Cutting a C₂₄H₁₈ hydrocarbon with four hexagons into fragments: lower bounds in the Hubbard model

The molecule is C₂₄H₁₈, with the SMILES C(C1=CC=CC=C1)=C1C=CC2=CC(=CC3=CC=CC=C3)C=CC2=C1. Its 24 carbons, numbered in that order, have one π orbital each, and the 27 bonds are 1–2–…–7, 8–9–…–20, 21–22–23–24, 1–8, 2–7, 8–24, 11–23, 13–21 and 15–20. The Hamiltonian is H = −t Σ hᵢⱼ + U Σ nᵢ↑nᵢ↓, where hᵢⱼ = Σσ (c†ᵢσ cⱼσ + h.c.) hops along a bond. Here t = 1 and U = 12, so energies are in units of t.

We bound E₀, the lowest energy of this finite lattice model with 24 π electrons, using interacting pieces of at most six atoms.

Bounds are rounded outwards (lower ones down, upper ones up, after a tiny safety margin that can shift even round values). Gaps and percentages come from the printed numbers.

From above, the best determinant found, which breaks spin symmetry with |n↑ − n↓| up to 0.97, gives −4.458 and a matrix-product state of bond dimension 300 gives E₀ ≤ −5.877, with a hopping energy of −11.5. For a lower bound, put xᵢ = nᵢ − 1 and qᵢ = xᵢ²/2. Since Σxᵢ = 0, the on-site terms equal 12Σqᵢ. If H is cut into pieces, E₀ is at least the sum of their lowest eigenvalues, each taken over all electron numbers N and spins S (Anderson's bound).

Start with the hexagons with linking pieces. A linking piece is a bond that those rings miss, with its neighbours if that makes at most six. Each term is shared equally among those of the eight pieces that contain it. Like pieces share a row.

piece | how many | N, S | energy ≥
−(1/2)(h₁₂ + h₁₈ + h₂₃ + h₂₇) + 6(q₁ + q₃ + q₇) + 4(q₂ + q₈) | 4 | 5, 1/2 | −0.549
−(1/2)(h₂₃ + h₂₇) − (h₃₄ + h₄₅ + h₅₆ + h₆₇) + 4q₂ + 6(q₃ + q₇) + 12(q₄ + q₅ + q₆) | 2 | 6, 0 | −1.369
−(1/2)(h₈₉ + h₈,₂₄ + h₁₁,₂₃) − (h₉,₁₀ + h₁₀,₁₁ + h₂₃,₂₄) + 4q₈ + 6(q₉ + q₁₁ + q₂₃ + q₂₄) + 12q₁₀ | 2 | 6, 0 | −1.527

So E₀ ≥ −4×0.549 − 2×1.369 − 2×1.527 = −7.988. The pieces' ground states disagree: ⟨h₁₂⟩ is 0.35 in {1, 2, 3, 7, 8} but 0.70 in {1, 2, 8, 9, 24} (the symmetry-averaged trial state has 0.36), and ⟨q₁₂⟩ is 0.013 in {12, 13, 14, 15, 21} but 0.048 in {11, 12, 13, 21, 22, 23} (the trial state has 0.017). Moving a little of a term to the piece where it contributes the higher energy raises the sum.

The next table tunes the shares, then adds a free-electron piece that spans the whole graph (its minimum is −Σ|one-electron levels|), and then lets overlapping pieces trade terms Sᵢ·Sⱼ, xᵢxⱼ and longer hops that cancel in the sum.

pieces | how many | atoms in each | equal | tuned | free piece | trades | gap/hopping energy | seconds
bonds | 27 | 2 | −18.11 | −18.01 | −17.90 | −17.90 | 105% | 1.9
stars (an atom and its neighbours) | 24 | 3–4 | −9.95 | −7.33 | −7.33 | −7.18 | 11% | 5.9
connected triples | 36 | 3 | −10.86 | −8.48 | −8.48 | −8.46 | 22% | 8.2
hexagons with linking pieces | 8 | 5–6 | −7.99 | −6.76 | −6.76 | −6.62 | 6.5% | 15
connected sets of four | 52 | 4 | −10.14 | −6.98 | −6.98 | −6.66 | 6.8% | 35
bonds with all their neighbours | 27 | 4–6 | −9.22 | −6.61 | −6.61 | −6.41 | 4.6% | 29

For the bonds with all their neighbours, the three steps remove 78%, 0% and 6% of the equal shares' gap.

Here is a whole certificate on the bonds with all their neighbours, with the shares from the column “tuned” rounded. Copies are images under the symmetries of H. A piece's slack is its mean in the symmetry-averaged trial state less its bound.

piece | copies | N, S | energy ≥ | slack
−0.15(h₁₂ + h₂₇) − 0.35h₂₃ − 0.2h₃₄ + 0.35q₁ + 3.5q₂ + 4.5q₃ − 0.05q₄ + 0.3q₇ | 4 | 5, 1/2 | −0.204 | 0.024
−0.55h₁₂ − 0.25(h₁₈ + h₂₃ + h₂₇) + 6.7q₁ + 5.15q₂ + 0.45(q₃ + q₇) − 0.05q₈ | 2 | 5, 1/2 | −0.319 | 0.050
−0.15(h₁₂ + h₈,₂₄) − 0.25h₁₈ − 0.1h₈₉ + 3.6q₁ − 0.05q₂ + 2.6q₈ + 0.2q₉ + 0.25q₂₄ | 2 | 5, 1/2 | −0.160 | 0.029
−0.3h₁₈ − 0.6h₈₉ − 0.25h₈,₂₄ − 0.35h₉,₁₀ + 0.55q₁ + 5.55q₈ + 8.15q₉ + 0.45q₂₄ | 2 | 5, 1/2 | −0.375 | 0.043
−0.2(h₁₈ + h₈₉ + h₂₃,₂₄) − 0.4h₈,₂₄ + 0.45q₁ + 3.95q₈ + 0.3q₉ − 0.05q₂₃ + 5.25q₂₄ | 2 | 5, 1/2 | −0.243 | 0.033
−0.25h₂₃ − 0.55h₃₄ − 0.3h₄₅ − 0.05q₂ + 6.4(q₃ + q₄) + 0.4q₅ | 4 | 4, 0 | −0.279 | 0.025
−0.25(h₃₄ + h₅₆) − 0.45h₄₅ + 0.35q₃ + 5.7q₄ + 5.6q₅ − 0.05q₆ | 4 | 4, 0 | −0.237 | 0.020
−0.1(h₈₉ + h₁₀,₁₁) − 0.25h₉,₁₀ + 2.95q₉ + 2.6q₁₀ + 0.1q₁₁ | 2 | 4, 0 | −0.112 | 0.012
−0.2(h₈,₂₄ + h₁₁,₂₃ + h₂₂,₂₃) − 0.45h₂₃,₂₄ − 0.05q₈ + 0.2q₁₁ + 0.35q₂₂ + 4.5q₂₃ + 5.05q₂₄ | 2 | 5, 1/2 | −0.261 | 0.037
−0.4h₉,₁₀ − 0.7h₁₀,₁₁ − 0.35h₁₁,₁₂ − 0.3h₁₁,₂₃ + 0.4q₉ + 9.05q₁₀ + 7.25q₁₁ + q₁₂ − 0.05q₂₃ | 2 | 4, 0 or 6, 0 | −0.424 | 0.052
0.05(q₁₁ + q₂₃) | 1 | 2, 0 or 2, 1 | −0.001 | 0.003

So E₀ ≥ −4×0.204 − 2×0.319 − 2×0.160 − 2×0.375 − 2×0.243 − 4×0.279 − 4×0.237 − 2×0.112 − 2×0.261 − 2×0.424 − 0.001 = −6.669. The slacks of all copies add up to 0.791, which is this certificate's gap up to rounding, and 13% of that lies in the piece on {9, 10, 11, 12, 23} and its image. The best entry in the table of all the cuts gives −6.41 ≤ E₀ ≤ −5.877.